Second-order bounds on the valence population of Br in HCBr

HCBr lies in the yz plane, with z pointing from C to Br and H on the +y side. It has C–H = 1.12 Å, C–Br = 1.87 Å and ∠HCBr = 101°. Ĥ is the Coulomb Hamiltonian of 12 electrons (30 more are frozen) in 9 orbitals: 12a′² 13a′² 14a′² 15a′² 5a″² 16a′² of Hartree–Fock (RHF) in cc-pVDZ, and the 3 virtual combinations closest to the STO-3G space. Its rounded integrals define a finite-basis problem, not the continuum one. Energies are in Eh, with totals counted from E(RHF) = −2610.707 Eh. The Fock levels are 12a′ −1.087 (72% on Br), 13a′ −0.833 (46% on C), 14a′ −0.566 (43% on C), 15a′ −0.473 (64% on Br), 5a″ −0.457 (91% on Br), 16a′ −0.376 (49% on Br), 6a″ 0.127 (91% on C), 17a′ 0.304 (59% on C) and 18a′ 0.561 (53% on H). Percentages are uncertified weights of orbitals on atoms and, below, of vectors in excitations i → a of the RHF determinant (only the largest are listed).

ψ is the lowest of 1316 ¹A′ states (in Cs), and A is the valence population of Br, the number of electrons in its atomic orbitals. Operators are projected on these states. Atomic orbitals are the valence STO-3G functions, projected on the active orbitals and Löwdin-orthogonalized. Enclose ⟨A⟩ in ψ with a width quadratic in the error of the trial states φ: configuration interaction truncated by excitation rank. A sharp floor under the second level may be used. Bounds are rounded outwards. Widths are taken from the printed bounds; other table entries, intermediate steps and diagnostics use unrounded values.

As exceptions, shares of the width and ratios quoted in the text come from the printed numbers. The bound s on the sine of φ's angle to ψ is rounded up.

The one-electron matrix of A has the rounded eigenvalues 0 (×5), 1 (×4). Filling the unrounded ones from either end with 6 pairs gives A₋ = 2 ≤ A ≤ A₊ = 8. The second ¹A′ level (73% 5a″ → 6a″), rounded down, is β = 0.191. A verified Cholesky factorization of Ĥ − β plus a rank-one term proves that only ψ lies below it (this step needs the whole matrix, and is not timed below). Let E and a be the means in φ, r = (Ĥ − E)φ, σ = ‖r‖ and f = (A − a)φ. By Temple and Eckart, the sine of φ's angle to ψ is at most s = σ/√(σ² + (β − E)²).

For x ⊥ φ, subtracting [Ĥ, |x⟩⟨φ| − |φ⟩⟨x|] from A leaves ⟨A⟩ unchanged since ψ is an eigenstate (the hypervirial theorem). In φ, the mean becomes a′ = a − 2⟨r, x⟩ and the spread ρ = ‖f − Kx‖, where K is Ĥ − E projected off φ. Splitting ψ along and across φ then puts ⟨A⟩ between a′ ∓ 2sρ + s²(A∓ − a′ ∓ 2σ‖x‖), and solving Kx ≈ f removes the term linear in s.

CISDTQ has E = −0.0673 and σ = 0.01634, so s = 0.01634/√(0.01634² + 0.2583²) ≈ 0.0632. It has a = 6.9463, ‖f‖ = 0.6965 and ⟨r, f⟩ = −0.000181. On f, K has mean 0.70840 and root mean square 0.75850, so the best multiple is x = (0.70840/0.75850²) f = 1.23 f, with ρ = 0.6965×√(1 − (0.70840/0.75850)²) ≈ 0.249. With x minimizing ρ among m vectors f, Kf, …:
m | ms | ρ | ‖x‖ | a′ | 2sρ | lower | upper
0 | – | 0.697 | 0 | 6.9463 | 0.0880 | 6.83 | 7.04
1 | 16 | 0.249 | 0.858 | 6.9467 | 0.0314 | 6.895 | 6.983
2 | 35 | 0.165 | 1.01 | 6.9462 | 0.0208 | 6.905 | 6.972
4 | 58 | 0.0826 | 1.15 | 6.9466 | 0.0104 | 6.916 | 6.962
8 | 85 | 0.0250 | 1.26 | 6.9465 | 0.00316 | 6.923 | 6.954
16 | 160 | 0.00129 | 1.28 | 6.9464 | 0.000163 | 6.926 | 6.951
32 | 270 | 2.24×10⁻⁶ | 1.28 | 6.9464 | 2.83×10⁻⁷ | 6.926 | 6.951

At m = 16 the bounds are 6.9464 − 0.000163 − 0.00399×(4.946 + 0.042) and 6.9464 + 0.000163 + 0.00399×(1.054 + 0.042). The two terms in ρ are then 1.3% of the width, against 84% at m = 0. The last x is 58% 5a″ → 6a″, 12% 14a′ → 17a′ and 11% 15a′ → 17a′, and its largest contributions to a′ − a are 1.9×10⁻⁵ (14a′² 15a′ 5a″ 16a′ → 6a″ 17a′² 18a′²), 1.8×10⁻⁵ (13a′ 14a′² 5a″ 16a′ → 6a″ 17a′² 18a′²) and 1.6×10⁻⁵ (14a′² 5a″ 16a′² → 6a″ 17a′² 18a′²).

Diagonalization gives 6.9464, from which these errors are counted. Each row uses the first m within 15% of its best width (before clipping to A's range), and the last column divides its width by 0.0640, the distance from RHF's 7.0104 to the uncertified true 6.9464 (A₋ or A₊ marks a bound no better than that):
φ | dimension | σ | s | error of a | of the last a′ | width at m = 0 | m used | lower | upper | relative width
RHF | 1 | 0.295 | 0.840 | 0.064 | −0.019 | 5.9 | 1 | 2.4 | A₊ | 88
CISD | 106 | 0.0935 | 0.346 | −0.0038 | 0.00083 | 1.8 | 8 | 6.30 | 7.13 | 13
CISDT | 396 | 0.0703 | 0.265 | 0.0027 | 0.00011 | 1.2 | 8 | 6.57 | 7.05 | 7.5
CISDTQ | 891 | 0.0163 | 0.0632 | −0.00014 | 2.2×10⁻⁵ | 0.21 | 16 | 6.926 | 6.951 | 0.39
CISDTQ5 | 1216 | 0.00668 | 0.0259 | 7.1×10⁻⁶ | 8.1×10⁻⁷ | 0.077 | 16 | 6.9430 | 6.9472 | 0.066

From CISD to CISDTQ5, s falls 13-fold, the plain width 23-fold and the corrected one 200-fold. The RHF value, 7.01039, is first excluded by CISDTQ, and CISDTQ5 proves that correlation in this space lowers ⟨A⟩ by 0.0631 to 0.0674. The net charge on Br, 7 − ⟨A⟩, lies in [0.0528, 0.0570]. Of the uncertified shift, −0.0640, changes of occupation (chiefly 5a″ −0.026, 16a′ −0.031, 6a″ +0.067, 17a′ +0.040 and 18a′ +0.025) supply −0.0535. The other −0.0105 is off-diagonal, A_pq times the density matrix, with its largest terms from 5a″–6a″ (2×0.280×(−0.0977) ≈ −0.055), 15a′–16a′ (2×0.355×0.0225 ≈ 0.016) and 15a′–17a′ (2×0.255×0.0184 ≈ 0.0094).

Changing C–Br from 1.87 Å, with new orbitals, CISDTQ5 gives:
C–Br | RHF | range | s | m | ρ | a′ | lower | upper
1.60 Å | 6.759 | [2, 8] | 0.020 | 16 | 0.00072 | 6.7067 | 6.7049 | 6.7073
2.20 Å | 7.209 | [2, 8] | 0.049 | 16 | 0.0025 | 7.122 | 7.109 | 7.125
2.50 Å | 7.325 | [2, 8] | 0.083 | 16 | 0.0041 | 7.195 | 7.158 | 7.201
3.00 Å | 7.445 | [2, 8] | 0.19 | 8 | 0.013 | 7.20 | 7.01 | 7.23

So ⟨A⟩ rises at each step up to 2.50 Å.